Which of P, Q, G, T1 and T2 are needed: two C–N π bonds and three lone pairs of the molecule N=C=NN

The molecule CH₃N₃ (SMILES N=C=NN, with its heavy atoms numbered from the left). Bond lengths in Å: N1–C 1.21; C–N3 1.20. We keep 10 electrons in 7 atom-centred combinations of RHF/6-31G* orbitals, and freeze the other 20. They are 1 = sp(N3), 2 = sp(N1), 3 = sp(N4), 4 = p(C), 5 = p(N3), 6 = p(N1), 7 = p′(C).

H = Σ h_pq E_pq + ½ Σ (pq|rs)(E_pq E_rs − δ_qr E_ps), where E_pq = a_p†a_q + b_p†b_q, and a and b annihilate up and down electrons. Our bounds are for this finite model, defined by these rounded integrals, with h_pq = h_qp, (pq|rs) = (qp|rs) = (rs|pq) and all others zero. Repulsion integrals under 3 were replaced by their mean field. All energies are in millihartree.
h11 = −3776, h22 = −3437, h33 = −2986, h44 = −3380, h55 = −3713, h66 = −3332, h77 = −3397, h12 = −2, h13 = 17, h14 = 4, h15 = −1, h16 = 19, h17 = 139, h23 = −3, h24 = 106, h25 = 13, h26 = 11, h34 = 24, h35 = −79, h36 = −3, h37 = 13, h45 = −140, h46 = 2, h47 = −7, h56 = −2, h57 = 5, h67 = −117
(11|11) = 789, (11|22) = 200, (11|33) = 300, (11|44) = 344, (11|55) = 653, (11|66) = 213, (11|77) = 351, (22|22) = 778, (22|33) = 138, (22|44) = 342, (22|55) = 212, (22|66) = 637, (22|77) = 337, (33|33) = 740, (33|44) = 208, (33|55) = 321, (33|66) = 145, (33|77) = 212, (44|44) = 636, (44|55) = 375, (44|66) = 363, (44|77) = 571, (55|55) = 734, (55|66) = 223, (55|77) = 366, (66|66) = 710, (66|77) = 371, (77|77) = 642
(15|15) = 66, (17|17) = 4, (24|24) = 4, (26|26) = 68, (35|35) = 3, (45|45) = 7, (46|46) = 3, (47|47) = 33, (67|67) = 7
(11|14) = −3, (11|16) = −14, (11|24) = 12, (11|25) = −10, (11|26) = −3, (11|35) = −8, (11|45) = −12, (11|67) = −13, (22|15) = −3, (22|16) = −12, (22|17) = 12, (22|23) = 4, (22|25) = −14, (22|35) = −3, (22|45) = −13, (22|67) = −14, (33|13) = −3, (33|15) = 6, (33|17) = −4, (33|24) = 6, (33|67) = −4, (44|15) = 3, (44|16) = −4, (44|17) = 10, (44|24) = 14, (44|35) = −5, (44|45) = −4, (44|67) = −9, (55|15) = −5, (55|16) = −11, (55|24) = 15, (55|25) = −11, (55|35) = −6, (55|45) = −8, (55|67) = −14, (66|16) = −12, (66|17) = 14, (66|23) = 3, (66|24) = −3, (66|25) = −10, (66|26) = −3, (66|35) = −3, (66|45) = −14, (66|67) = −9, (77|17) = 13, (77|24) = 12, (77|25) = −3, (77|35) = −5, (77|45) = −6, (77|67) = −7
(13|15) = −3, (14|15) = −5, (15|47) = −4, (15|57) = −5, (17|45) = −3, (26|27) = −6, (26|46) = −7, (26|47) = −3

We want the energy E of the lowest singlet to within 0.3. In which order should the standard conditions be added, and which make others redundant? The variational 2-RDM (two-electron reduced density matrix) lower bound, or bootstrap, is a semidefinite program. Its unknowns are the one- and two-body moments (expectation values), and it minimizes ⟨H⟩ under conditions that the true state meets. The moments that it finds, the minimizer, need not be those of any state. They can be taken real, and averaged over spin rotations. They obey the sum rules ⟨N⟩ = 10, ⟨E_pq N⟩ = 10⟨E_pq⟩ and ⟨S²⟩ = 0, with ⟨b_p†a_q S₊⟩ = 0 since S₊ = Σ a_p†b_p annihilates a singlet. The usual conditions are ⟨O†O⟩ ≥ 0 for every O that removes two electrons (the P condition), adds two (Q) or moves one (G), and each splits into a singlet and a triplet block by the spin of O. We start with P alone. We leave aside doublet T2, which is by far the largest block. At each step we try several further conditions, and keep the cheapest that meets the target, or else the cheapest that gains at least nine tenths as much as the best.

For orbital 1, say, α1 = a1†a1, β1 = b1†b1, α1′ = 1 − α1, n1 = E11, m1 = 2 − n1, q1 = n1 − 1, S1 is its spin, and z1 and s1 project on zero and single occupation. A configuration lists the number of electrons in each orbital. The upper bound comes from a trial state, here the lowest singlet eigenvector, at −20138.809. Its main configurations, with their weights rounded down, are 2221111 21.9%, 2221120 12.2%, 2220211 10.3%, 2220220 5.6%, 1220221 4.4%, 1221121 4.4%. Numbers are computed in floating point unless they are called proved. Proved bounds are rounded outwards. Unproved energies and gains can be off by 1 in their last digit, as we round them so that they add up. Working uses the printed numbers, an expectation value given without working uses the unrounded moments, and a 0 may be a small number rounded.

Step 1. P alone gives −27445.858, which leaves a gap of 7307.049. We show a few of the moments, rounded, in units of 10⁻³. We mostly pick ones that differ a lot from the trial state's, or that a test below depends on.
moment | meaning | trial state | minimizer
m1 | holes in sp(N3) | 240 | −2770
m2 | holes in sp(N1) | 202 | −2866
z2 | sp(N1) empty | 5 | −3866
m1m2 | holes in sp(N3) times holes in sp(N1) | 62 | 26498
S1·S2 | spin correlation of sp(N3) and sp(N1) | −1 | −3480
E42 | an electron from sp(N1) to p(C) | −456 | −726
E71 | an electron from sp(N3) to p′(C) | −505 | −699
Against the trial state, the minimizer changes the terms of H that move no electrons by −7716.81. Among the others, it saves most on moving an electron from sp(N3) to p′(C) (−149.98), then an electron from sp(N1) to p(C) (−147.53).

To find the numbered tests, we scan thousands of simple inequalities at the minimizer, and pick a few that it breaks, favouring short ones with a large estimated gain.

(1) This tests the spins and occupations of sp(N3) and sp(N1) with the G operators u = a1†a2 and v = b1†b2.
⟨u†u⟩ = ⟨α1′α2⟩ = ⟨½ m1 − ¼ m1m2 − ⅓ S1·S2⟩ = ½(−2770) − ¼(26498) − ⅓(−3480) = −6849.5, which is already impossible
⟨v†v⟩ = ⟨β1′β2⟩ = ⟨½ m1 − ¼ m1m2 − ⅓ S1·S2⟩ = ½(−2770) − ¼(26498) − ⅓(−3480) = −6849.5, which is already impossible
⟨u†v⟩ = ⟨a1†b2†b1a2⟩ = ⟨−⅔ S1·S2⟩ = −⅔(−3480) = 2320
For O = u − v, ⟨O†O⟩ = −6849.5 + (−6849.5) − 2(2320) = −18339, which is impossible. The trial state gives 208.

(2) An odd number of electrons in sp(N3) and p(N1) leaves a net spin. With Y = m1 − 2 m2 + q6 − 2 and T = S1 + S6, Y + 2Tz is odd, so its square is at least 1, and averaging over rotations gives 3Y² + 4T² ≥ 3.
⟨Y²⟩ = ⟨5 − 3 m1 + 12 m2 − 4 q6 + 2 z1 + 8 z2 − s6 − 4 m1m2 + 2 m1q6 − 4 m2q6⟩ = 5000 − 3(−2770) + 12(−2866) − 4(−975) + 2(−3770) + 8(−3866) − 25 − 4(26498) + 2(2615) − 4(2908) = −168069
⟨T²⟩ = ⟨¾ s1 + ¾ s6 + 2 S1·S6⟩ = ¾(4770) + ¾(25) + 2(−17) ≈ 3562
⟨3Y² + 4T² − 3⟩ = 3(−168069) + 4(3562) − 3000 = −492959, which is impossible. The trial state gives 11646.

Erdahl's T1 condition is ⟨O†O + OO†⟩ ≥ 0 for any sum O of products of three annihilators. The three-body terms cancel. T2 is like T1, but for products of a creator followed by two annihilators. Doublet or quartet limits O to that spin.
A condition's cost is its number of Lagrange multipliers: one for an equation or inequality, and r(r + 1)/2 for each spin block with r rows, which makes 3724 for P, Q and G. Its least eigenvalue is that of its matrix at the current minimizer, in the moments' units, with a row for each distinct product of operators. Its gain is the rise in the bound when we add it and solve again.
condition | cost | least eigenvalue | gain
singlet Q | 406 | −3997 | 4919.308
triplet Q | 231 | −1500 | 4238.013
singlet G | 1225 | −19988 | 7274.130
triplet G | 1225 | −9994 | 5308.536
doublet T1 | 6328 | −3998 | 6004.967
quartet T1 | 630 | −1500 | 3812.126
quartet T2 | 10878 | −9994 | 7226.749
We keep singlet G, and the gap falls to 32.919.

Step 2.
moment | meaning | trial state | minimizer
z3 | sp(N4) empty | 0 | −13
S3·S5 | spin correlation of sp(N4) and p(N3) | −7 | −29
S4·S7 | spin correlation of p(C) and p′(C) | 10 | 36
S6·S7 | spin correlation of p(N1) and p′(C) | −324 | −365
E42 | an electron from sp(N1) to p(C) | −456 | −472

(3) This tests the amplitude for moving an electron from sp(N3) to p(N1) with the T2 operators u = b1†a6a7 and v = b1†a1a7, writing (u,v) for ⟨u†v + vu†⟩.
(u,u) = ⟨β1′α6α7 + β1α6′α7′⟩ = ⟨¼ − ¼ q6 − ¼ q7 + ¼ m1q6 + ¼ m1q7 + ¼ q6q7 + ⅓ S1·S6 + ⅓ S1·S7 + ⅓ S6·S7⟩ = 250 − ¼(383) − ¼(−100) + ¼(152) + ¼(99) + ¼(−272) + ⅓(−70) + ⅓(−129) + ⅓(−365) = −14, which is already impossible
(v,v) = ⟨α1β1′α7 + α1′β1α7′⟩ = ⟨½ m1 − z1 + ⅔ S1·S7⟩ = ½(260) − (−7) + ⅔(−129) = 51
(u,v) = ⟨−a6†a1 + a6†a1β1′ + a6†a1α7⟩ = ⟨−⅓ E61 + ½ E61m1 + ⅙ E61q7 − ⅙ E71E67⟩ = −⅓(352) + ½(20) + ⅙(110) − ⅙(−637) ≈ 17.2
For O = 3u − v, (O,O) = 9(−14) + 51 − 6(17.2) ≈ −178, which is impossible. The trial state gives 7.8.

(4) This tests a diagonal element of Q on sp(N4), with u = a3†b3†.
⟨u†u⟩ = ⟨α3′β3′⟩ = ⟨z3⟩ = −13, which is impossible. The trial state gives 0.1.

condition | cost | least eigenvalue | gain
singlet Q | 406 | −76 | 20.340
triplet Q | 231 | −16 | 9.054
triplet G | 1225 | −30 | 13.598
doublet T1 | 6328 | −54 | 17.849
quartet T1 | 630 | −4.6 | 0.582
quartet T2 | 10878 | −56 | 31.098
The last addition has cut the gain of quartet T1 from 3812.126 to 0.582. We keep quartet T2, and the gap falls to 1.821.

Step 3. The unit is now 10⁻⁴.
moment | meaning | trial state | minimizer
z3 | sp(N4) empty | 1 | −12
S1·S3 | spin correlation of sp(N3) and sp(N4) | 0 | −11
S4·S7 | spin correlation of p(C) and p′(C) | 96 | 80
E51² | a pair from sp(N3) to p(N3) | −83 | −154
E62² | a pair from sp(N1) to p(N1) | −72 | −134

condition | cost | least eigenvalue | gain
singlet Q | 406 | −27 | 1.037
triplet Q | 231 | −8.3 | 0.504
triplet G | 1225 | −8.8 | 0.415
doublet T1 | 6328 | −11 | 0.151
quartet T1 | 630 | −12 | 0.288
We keep singlet Q, and the gap falls to 0.784.

Step 4.
moment | meaning | trial state | minimizer
q4 | excess electrons in p(C) | −968 | −954
q7 | excess electrons in p′(C) | −1344 | −1326
S1·S4 | spin correlation of sp(N3) and p(C) | −36 | −41
E42 | an electron from sp(N1) to p(C) | −4564 | −4568
E71 | an electron from sp(N3) to p′(C) | −5049 | −5052
Against the trial state, the minimizer changes the terms of H that move no electrons by −1.56. Among the others, it saves most on moving an electron from sp(N1) to p(C) (−0.09), then an electron from sp(N3) to p′(C) (−0.08), then a pair from p(C) to p′(C) (−0.05).

condition | cost | least eigenvalue | gain
triplet Q | 231 | −0.31 | 0.011
triplet G | 1225 | −0.05 | 0.001
doublet T1 | 6328 | −7.4 | 0.035
quartet T1 | 630 | 1.2 | 0.000
We keep doublet T1, and the gap falls to 0.749.

In one more step we solve with 3 conditions, but the one that we would keep narrows the gap by only 1%. We stop without it.

The bound falls short of the target.

T2′ extends T2 by letting each of its two squares add its own single annihilators, on any of the same orbitals, to O.
We are left with singlet P, triplet P, singlet G, quartet T2, singlet Q and doublet T1, which cost 19474 and leave 0.749. For comparison, P, Q and G leave 2.084, and all nine blocks leave 0.740. Adding all of T2′ to those, at a cost of 74781, would leave 0.063.

For the conditions that we kept, the Lagrange multipliers write H as a constant plus terms with nonnegative expectation values (a sum-of-squares certificate, too long to print). Rounding them and the trial state, checking in exact arithmetic and rounding the result outwards proves −20139.559 ≤ E ≤ −20138.808.
Evaluating the certificate in the trial state shows where the remaining gap is, rounded so as to add up: 0.506 in singlet G, 0.197 in quartet T2, 0.033 in singlet Q and 0.013 in doublet T1. The other conditions have under 0.001 each.